Consistent marginals for a spin-½ chain with XXX, ZZ and Z terms

Each site n ∈ ℤ has a spin ½, with Pauli matrices Xₙ, Yₙ, Zₙ, and

H = Σₙ [−XₙXₙ₊₁Xₙ₊₂ + 0.5 ZₙZₙ₊₁ − Zₙ].

Bound the ground-state energy per site, e, by requiring a cluster's density matrix to look translation invariant.

Gaps and percentages come from the printed, rounded numbers, unless stated otherwise.

On sites 1…7, sharing each term equally among its copies gives

K = −(1/5) (X₁X₂X₃ + X₂X₃X₄ + X₃X₄X₅ + X₄X₅X₆ + X₅X₆X₇) + (1/12) (Z₁Z₂ + Z₂Z₃ + Z₃Z₄ + Z₄Z₅ + Z₅Z₆ + Z₆Z₇) − (1/7) (Z₁ + Z₂ + Z₃ + Z₄ + Z₅ + Z₆ + Z₇),

whose translates add up to H. The lowest of the 128 levels of K is −1.22854. So e ≥ −1.2286 (bounds are verified and rounded outwards). Averaged over translations, the true state has the same reduced density matrix (marginal) on sites 1…6 and on 2…7, and minimizing ⟨K⟩ under that condition raises the bound to −1.1642. To see what matters, each row below requires one more operator to have the same mean on all its copies in the cluster. Each was picked for its gain and simplicity, from up to 13 tried at that step.

operator | copies' means in the previous optimal density matrix | e ≥ | part of the full gain so far | lost if only this row is dropped (from unrounded values)
Zₙ | 0.55, −0.03, 0.14, 0.11, 0.14, −0.03, 0.55 | −1.1829 | 71% | 49%
XₙXₙ₊₁Xₙ₊₂ | 0.911, 0.860, 0.848, 0.860, 0.911 | −1.1723 | 87% | 8%
ZₙYₙ₊₁Zₙ₊₃Yₙ₊₄ | −0.19, −0.84, −0.19 | −1.1682 | 94% | 6%
ZₙZₙ₊₁ | −0.24, −0.19, −0.16, −0.16, −0.19, −0.23 | −1.1665 | 96% | 3%

The multipliers of these conditions add terms that cancel between translates. Rounded, they give the certificate

K′ = −0.05 X₁X₂X₃ − 0.25 X₂X₃X₄ − 0.36 X₃X₄X₅ − 0.27 X₄X₅X₆ − 0.07 X₅X₆X₇ + 0.055 Z₁Z₂ + 0.09 Z₂Z₃ + 0.1 Z₃Z₄ + 0.1 Z₄Z₅ + 0.09 Z₅Z₆ + 0.065 Z₆Z₇ − 0.02 Z₁ − 0.115 Z₂ − 0.21 Z₃ − 0.28 Z₄ − 0.225 Z₅ − 0.125 Z₆ − 0.025 Z₇ + 0.01 Z₁Y₂Z₄Y₅ − 0.01 Z₂Y₃Z₅Y₆.

The lowest of the 128 levels of K′ is −1.16855. So e ≥ −1.1686. The last row's −1.1665 uses the multipliers before rounding, and the full −1.1642 uses all the conditions, in separate certificates.

Matrix-product states of bond dimension χ give e ≤ −1.1594 (χ = 2) and −1.1601 (χ = 4 to 32). The best product state found has −1.1266, so the correlation energy is about 0.0335. The table's three lower bounds impose no condition, equal means for the terms of H, and equal marginals. The gap from the third to −1.1601 is given relative to the correlation energy.

cluster | states | no condition | terms of H | marginals | gap | time
1, 2, 3 | 8 | −1.555 | −1.5 | −1.5 | 10× | 0.3 s
1…4 | 16 | −1.325 | −1.200 | −1.197 | 110% | 0.02 s
1…5 | 32 | −1.281 | −1.191 | −1.186 | 77% | 0.03 s
1…6 | 64 | −1.225 | −1.186 | −1.186 | 77% | 0.1 s
1…7 | 128 | −1.2286 | −1.171 | −1.1642 | 12% | 2 s

Hence −1.1642 ≤ e ≤ −1.1601. The lower bound comes from the marginals on sites 1…7, by a separate certificate that is not printed. On sites 1…7, operators outside H close 62% of the gap left at −1.171.

uncertified mean | optimum on 7 spins | trial state
XₙXₙ₊₁Xₙ₊₂ | 0.880 | 0.885
ZₙZₙ₊₁ | −0.193 | −0.144
Zₙ | 0.188 | 0.203
ZₙYₙ₊₁Zₙ₊₃Yₙ₊₄ | −0.172 | −0.012

The optimum has entropy 1.96 bits on sites 1…7 but 2.09 on 1…6, a drop that no translation-invariant state can have.

With coefficient g on O = Zₙ, equal marginals within sites 1…6 and freshly optimized trial states with χ ≤ 16 give:

g | e ≥ | e ≤ | product state | gap | ⟨O⟩ at the optimum | in the trial state
−0.25 | −1.123 | −1.069 | −1.008 | 89% | 0.032 | 0.046
−0.5 | −1.135 | −1.086 | −1.031 | 89% | 0.065 | 0.094
−1 | −1.186 | −1.1601 | −1.1266 | 77% | 0.148 | 0.203
−1.5 | −1.3061 | −1.2985 | −1.2899 | 88% | 0.395 | 0.366
−2 | −1.634 | −1.611 | −1.532 | 29% | 0.848 | 0.904